Rydberg blockade on an 11-site fragment of the body-centred cubic lattice, at detuning Δ = 6

Among 11 atoms, the blockaded pairs are 1–3, 1–4, 2–3, 2–4, 3–5, 3–6, 4–5, 4–6, 6–8, 6–9, 7–8, 7–9, 8–10, 8–11, 9–10, 9–11. No such pair may be doubly excited. In units of half the Rabi frequency, H = −Σ σˣᵢ − Δk on the allowed configurations, where k counts excited atoms and Δ = 6. Bound the lowest energy E₀.

Bounds, including those on Hψ/ψ, ⟨k⟩ and the cliques' levels, are rounded outwards (lower ones down, upper ones up). Widths come from the printed bounds.

Keeping the blockade only inside the cliques {1}, {2,4}, {3,5}, {6,9}, {7}, {8,10}, {11} enlarges the space, which can only lower the energy. Each clique is then a superatom whose drive grows as √size, with lowest level −(6 + √(36 + 4×2))/2 > −6.317 and −(6 + √(36 + 4×1))/2 > −6.163, so E₀ ≥ −4×6.317 − 3×6.163 = −43.757.

Off-diagonal elements are ≤ 0, so E₀ ≥ min Hψ/ψ for any ψ > 0 (Barta). The N(k) configurations with k excitations leave at most F(k) atoms free to be excited. Take ψ = 3.9ᵏ. Then Hψ/ψ (last column) is lowest for an excited set that leaves the most free:
k | N | such a set | its free atoms | F | −k/3.9 − 6k − 3.9F ≥
0 | 1 | {} | {1…11} | 11 | −42.9
1 | 11 | {1} | {2,5…11} | 8 | −37.46
2 | 39 | {1,2} | {5…11} | 7 | −39.82
3 | 57 | {1,2,5} | {6…11} | 6 | −42.17
4 | 46 | {1,2,5,6} | {7,10,11} | 3 | −36.73
5 | 23 | {1,2,5,6,7} | {10,11} | 2 | −39.09
6 | 7 | {1,2,5,6,7,10} | {11} | 1 | −41.44
7 | 1 | {1,2,5,6,7,10,11} | {} | 0 | −43.8
So this ψ gives E₀ ≥ −43.80. From above, ψ = 6.3ᵏ weights the rows by N×39.69ᵏ, mostly k = 5 (1.2%), k = 6 (14.8%) and k = 7 (83.9%). The unrounded weights give ⟨k⟩ ≥ 6.82557, so E₀ ≤ −(6 + 2/6.3)⟨k⟩ ≤ −43.12.

Now let ψ be any function of k. Barta gives E₀ ≥ −43.14 if every ratio r(k) = ψ(k+1)/ψ(k) has F(k)r(k) ≤ 43.14 − 6k − k/r(k−1). Rounding each down:
  r(0) = 43.14/11 → 3.921
  r(1) = (43.14 − 6 − 1/3.921)/8 → 4.61
  r(2) = (43.14 − 12 − 2/4.61)/7 → 4.386
  r(3) = (43.14 − 18 − 3/4.386)/6 → 4.076
  r(4) = (43.14 − 24 − 4/4.076)/3 → 6.052
  r(5) = (43.14 − 30 − 5/6.052)/2 → 6.156
  r(6) = (43.14 − 36 − 6/6.156)/1 → 6.165
and finally 43.14 − 42 − 7/6.165 ≈ 0.0046 ≥ 0. This is a tridiagonal eigenproblem with squared off-diagonals (k+1)F(k) = 11, 16, 21, 24, 15, 12, 7. Rayleigh's upper bound replaces F(k) by its mean (k+1)N(k+1)/N(k), giving 11, 2²×39/11 ≈ 14.2, 3²×57/39 ≈ 13.2, 4²×46/57 ≈ 12.9, 5²×23/46 ≈ 12.5, 6²×7/23 ≈ 11.0, 7²×1/7 ≈ 7.00.

Or each excited atom brings its own factor:
atoms | neighbours | factor | true occupation ≈
1, 2, 5, 7, 10, 11 | 1: {3,4} | 6.05 | 0.97
3, 4, 8, 9 | 3: {1,2,5,6} | 0.21 | <0.0001
6 | 6: {3,4,8,9} | 6.05 | 0.97
Of the 185 configurations, none is worse than the first of these three:
  none excited, all free: −7×6.05 − 4×0.21 ≥ −43.190
  {1,2,5,6,7,10,11} excited, none free: −42 − 7/6.05 ≥ −43.158
  {1,2,5} excited, {6…11} free: −18 − 3/6.05 − 4×6.05 − 2×0.21 ≥ −43.116
So E₀ ≥ −43.190, against −43.80 with one factor.

Barta's and Rayleigh's bounds, each optimized separately, with parameters counted after symmetry and widths relative to the 1.135943 that driving provably gains below −42:
  ψ(k), from the two tridiagonal eigenvalues (7 parameters): [−43.1362, −43.1215], 1.3%
  a factor per excited atom (3 parameters): [−43.1578, −43.1359], 1.9%
  × a function of k (9 parameters): [−43.135952, −43.135943], <0.001%
  × a factor per free atom (12 parameters): [−43.135947, −43.135943], <0.001%
  × second-neighbour pair factors (15 parameters): [−43.135947, −43.135943], <0.001%
  eigenvector (all 185 configurations): [−43.135944, −43.135943]

Eigenvectors also give E₀ ≥ −41.4327 at Δ = 5.75 and −44.8428 at 6.25. By concavity in Δ, the ground state's ⟨k⟩ lies between 4(43.135943 − 41.4327) = 6.812972 and 4(44.8428 − 43.135943) = 6.827428. So a measurement finds the one maximum independent set with probability ≥ ⟨k⟩ − 6 ≥ 0.812972 (numerically 0.83).